A sum of squares for three coupled anharmonic coordinates

(a) A particle in three dimensions has H = −∇² + V with V = x⁴/4 + x²y²/4 + 4x²z² + 4y⁴ − y²z²/2 + z⁴/2 − x² (ħ²/2m = 1). E₀ is its lowest energy. Enclose E₀ between a sum of squares and a Gaussian.
(b) As in (a), with V = x⁴/4 + x²y²/2 + 4x²z² + 4y⁴ − y²z²/2 + z⁴/2 − x².
(c) As in (a), with V = x⁴/4 + 2x²y² + 4x²z² + 4y⁴ − y²z²/2 + z⁴/2 − x².

Bounds are rounded outwards (lower ones down, upper ones up). Gaps and percentages come from the rounded numbers as printed.

(a) For any real vector field W, H = ΣAᵢ†Aᵢ + U with Aᵢ = ∂ᵢ + Wᵢ and U = V + div W − |W|². So E₀ ≥ min U.

W = (x/2, y/2, z/2) has div W = 3/2 and |W|² = x²/4 + y²/4 + z²/4, so
  U = x⁴/4 + x²y²/4 + 4x²z² + 4y⁴ − y²z²/2 + z⁴/2 − 5x²/4 − y²/4 − z²/4 + 3/2
    = (1/4)(x² + y²/2 − 5/2)² + (63/16)(y² − 4z²/21 + 1/21)² + (5/14)(z² − 1/4)² + 4x²z² + y²z² − 3/32
and E₀ ≥ −3/32 > −0.10.

W = (x/4, 3y/2, z) has div W = 11/4 and |W|² = x²/16 + 9y²/4 + z², so
  U = x⁴/4 + x²y²/4 + 4x²z² + 4y⁴ − y²z²/2 + z⁴/2 − 17x²/16 − 9y²/4 − z² + 11/4
    = (1/4)(x² + y²/2 + z² − 17/8)² + (63/16)(y² − 10z²/63 − 55/252)² + (19/126)(z² − 53/76)² + 7x²z²/2 + y²z²/2 + 827/608
and E₀ ≥ 827/608 > 1.36.

Upper bound. Let ψ² be Gaussian with variances (α, β, δ) and mean 0, so that its kinetic energy is 1/(4α) + 1/(4β) + 1/(4δ). Here ⟨V⟩ = 3α²/4 + αβ/4 + 4αδ + 12β² − βδ/2 + 3δ²/2 − α. With α = 1/2, β = 1/4 and δ = 1/4, E₀ ≤ (1/2 + 1 + 1) + (3/16 + 1/32 + 1/2 + 3/4 − 1/32 + 3/32 − 1/2) = 113/32 < 3.54.

So 1.36 ≤ E₀ ≤ 3.54, a gap of 50% of the zero-point energy (4.33). Numerically (uncertified) E₀ ≈ 3.332. On the same scale the lower bounds −0.10 and 1.36 miss it by 79% and 46%, and the upper by 4.8%.

(b) W = (x/2, y/2, z/2) has div W = 3/2 and |W|² = x²/4 + y²/4 + z²/4, so
  U = x⁴/4 + x²y²/2 + 4x²z² + 4y⁴ − y²z²/2 + z⁴/2 − 5x²/4 − y²/4 − z²/4 + 3/2
    = (1/4)(x² + y² − 5/2)² + (15/4)(y² − z²/15)² + (29/60)(z² − 15/58)² + 4x²z² + y² − 11/116
and E₀ ≥ −11/116 > −0.10.

W = (x/3, 5y/3, z) has div W = 3 and |W|² = x²/9 + 25y²/9 + z², so
  U = x⁴/4 + x²y²/2 + 4x²z² + 4y⁴ − y²z²/2 + z⁴/2 − 10x²/9 − 25y²/9 − z² + 3
    = (1/4)(x² + y² + z² − 20/9)² + (15/4)(y² − 2z²/15 − 2/9)² + (11/60)(z² − 10/33)² + 7x²z²/2 + 1393/891
and E₀ ≥ 1393/891 > 1.56.

Upper bound. Here ⟨V⟩ = 3α²/4 + αβ/2 + 4αδ + 12β² − βδ/2 + 3δ²/2 − α. With α = 1/2, β = 1/4 and δ = 1/4, E₀ ≤ (1/2 + 1 + 1) + (3/16 + 1/16 + 1/2 + 3/4 − 1/32 + 3/32 − 1/2) = 57/16 < 3.57.

So 1.56 ≤ E₀ ≤ 3.57, a gap of 46% of the zero-point energy (4.36). Numerically (uncertified) E₀ ≈ 3.363. On the same scale the lower bounds −0.10 and 1.56 miss it by 79% and 41%, and the upper by 4.7%.

(c) W = (x/2, y/2, z/2) has div W = 3/2 and |W|² = x²/4 + y²/4 + z²/4, so
  U = x⁴/4 + 2x²y² + 4x²z² + 4y⁴ − y²z²/2 + z⁴/2 − 5x²/4 − y²/4 − z²/4 + 3/2
    = (1/4)(x² + 2y² − 5/2)² + 3(y² − z²/12 + 1/24)² + (23/48)(z² − 11/46)² + x²y² + 4x²z² + 2y² − 35/368
and E₀ ≥ −35/368 > −0.10.

W = (x/2, 2y, z) has div W = 7/2 and |W|² = x²/4 + 4y² + z², so
  U = x⁴/4 + 2x²y² + 4x²z² + 4y⁴ − y²z²/2 + z⁴/2 − 5x²/4 − 4y² − z² + 7/2
    = (1/4)(x² + 2y² + z² − 5/2)² + 3(y² − z²/4 − 1/4)² + (1/16)(z² − 1)² + x²y² + 7x²z²/2 + 27/16
and E₀ ≥ 27/16 > 1.68.

Upper bound. Here ⟨V⟩ = 3α²/4 + 2αβ + 4αδ + 12β² − βδ/2 + 3δ²/2 − α. With α = 2/5, β = 1/5 and δ = 2/5, E₀ ≤ (5/8 + 5/4 + 5/8) + (3/25 + 4/25 + 16/25 + 12/25 − 1/25 + 6/25 − 2/5) = 37/10 = 3.7.

So 1.68 ≤ E₀ ≤ 3.70, a gap of 45% of the zero-point energy (4.52). Numerically (uncertified) E₀ ≈ 3.524. On the same scale the lower bounds −0.10 and 1.68 miss it by 80% and 41%, and the upper by 3.9%.